Enclosing the natural occupation numbers of 4-aminoaniline

4-Aminoaniline, C₆H₈N₂, is the planar ring C(NH₂)–CH–CH–C(NH₂)–CH–CH, numbered 1 to 6 in that order, with N7 on C1 and N8 on C4. The ring atoms lie on a circle in the yz plane, with z pointing from its centre to C1 and numbers increasing from +z towards +y, and outside bonds are radial (120° angles within substituents). Its bonds, and their symmetric copies, are C1–C2 = 1.41, C2–C3 = 1.40, C1–N7 = 1.39, N–H = 1.01 and C–H = 1.09 Å. Ĥ is the Coulomb Hamiltonian of 10 π electrons (48 more are frozen) in 8 orbitals: π₁² π₂² π₃² π₄² π₅² of Hartree–Fock (RHF) in cc-pVDZ, and the 3 virtual π combinations closest to the STO-3G space. Its rounded integrals define a finite-basis problem, not the continuum one. Energies are in mEh, with totals counted from E(RHF) = −340.777 Eh. The Fock levels are π₁ −527 (17% each on C1 and C4), π₂ −478 (32% each on N7 and N8), π₃ −384 (32% each on N7 and N8), π₄ −327, π₅ −236 (17% each on C1 and C4), π₆ 248, π₇ 286 (33% each on C1 and C4) and π₈ 485 (18% each on C1 and C4). Percentages are uncertified weights of orbitals on atoms and, below, of vectors in excitations i → a of the RHF determinant (only the largest are listed).

ψ is the lowest of 320 ¹Ag states (in D₂h), and n₁ ≥ … ≥ n₈ are the eigenvalues of its spin-summed one-electron density matrix. Given sharp floors L under its energy and β under the next level, bound them from the energies E and occupations of trial states φ: Ritz vectors in the Hartree–Fock determinant's Krylov spaces. Bounds are rounded outwards. Widths are taken from the printed bounds; other table entries, intermediate steps and diagnostics use unrounded values.

As an exception, sums of occupations come from their rounded bounds. The margin (±) from Weyl's inequality is rounded up.

The second ¹Ag level (25% π₅ → π₈), rounded down, is β = 295. A verified Cholesky factorization of Ĥ − β plus a rank-one term proves that only ψ lies below it (this step needs the whole matrix, and is not timed below). A converged Temple bound gives L ≈ −65.5062. By Eckart, the angle between φ and ψ has sin²θ ≤ (E − L)/(β − L). Half of any orbital's occupation is a probability, sin²α, and no measurement separates two states by more than their angle, so α moves by at most θ. By min–max this holds for each n_k.

Krylov 4 lies 0.45400 above L, so θ ≤ arcsin √(0.45400/360.506) ≈ 0.03550. Its n₆ = 0.0791 has α = 0.2002, so ψ's lies between 2 sin²(0.2002 − θ) and 2 sin²(0.2002 + θ), in [0.053, 0.110]. Its n₅ = 1.9295 has α = 1.3819, so ψ's lies between 2 sin²(1.3819 − θ) and 2 sin²(1.3819 + θ), in [1.900, 1.954]. Weyl's inequality with the trace distance gives only n₆ = 0.0791 ± 0.0710. The last column divides by the uncertified true n₆ = 0.0798.
φ | dimension | ms to find φ | E − L | θ ≤ | true θ (uncertified) | n₅ of φ | of ψ | n₆ of φ | of ψ | width/n₆
RHF | 1 | <0.1 | 65.5 | 0.441 | 0.30 | 2 | [1.636, 2] | 0 | [0, 0.364] | 4.6
Krylov 2 | 2 | 0.3 | 10.1 | 0.169 | 0.12 | 1.9582 | [1.810, 2] | 0.0444 | [0, 0.195] | 2.4
Krylov 4 | 4 | 0.5 | 0.454 | 0.0355 | 0.023 | 1.9295 | [1.900, 1.954] | 0.0791 | [0.053, 0.110] | 0.71
Krylov 6 | 6 | 0.6 | 0.0202 | 0.00750 | 0.0050 | 1.9268 | [1.921, 1.933] | 0.0805 | [0.074, 0.087] | 0.16
Krylov 8 | 8 | 0.8 | 0.00185 | 0.00227 | 0.0016 | 1.9265 | [1.9247, 1.9282] | 0.0800 | [0.0781, 0.0818] | 0.046

With Krylov 8's θ ≤ 0.00227:
occupation | φ's natural orbital | in φ | α | in ψ
n₁ | 86% π₂ | 1.9988 | 1.5466 | [1.99860, 1.99905]
n₂ | 58% π₃ | 1.9981 | 1.5403 | [1.99784, 1.99841]
n₃ | 58% π₁ | 1.9679 | 1.4438 | [1.9667, 1.9691]
n₄ | 100% π₄ | 1.9269 | 1.3785 | [1.9252, 1.9287]
n₅ | 86% π₅ | 1.9265 | 1.3779 | [1.9247, 1.9282]
n₆ | 100% π₆ | 0.0800 | 0.2013 | [0.0781, 0.0818]
n₇ | 100% π₇ | 0.0708 | 0.1893 | [0.0691, 0.0725]
n₈ | 100% π₈ | 0.0309 | 0.1247 | [0.0298, 0.0321]

The weak occupations, from n₆ on, add up to [0.1770, 0.1864], while 10 less the others gives [0.176, 0.187]. Between 0.02 and 1.98, a common rule for choosing active orbitals, lie n₃ to n₈, and provably no others. Lowering L by 0.1 would widen n₆ to [0.067, 0.094], by 1 to [0.043, 0.127] and by 10 to [0.002, 0.257].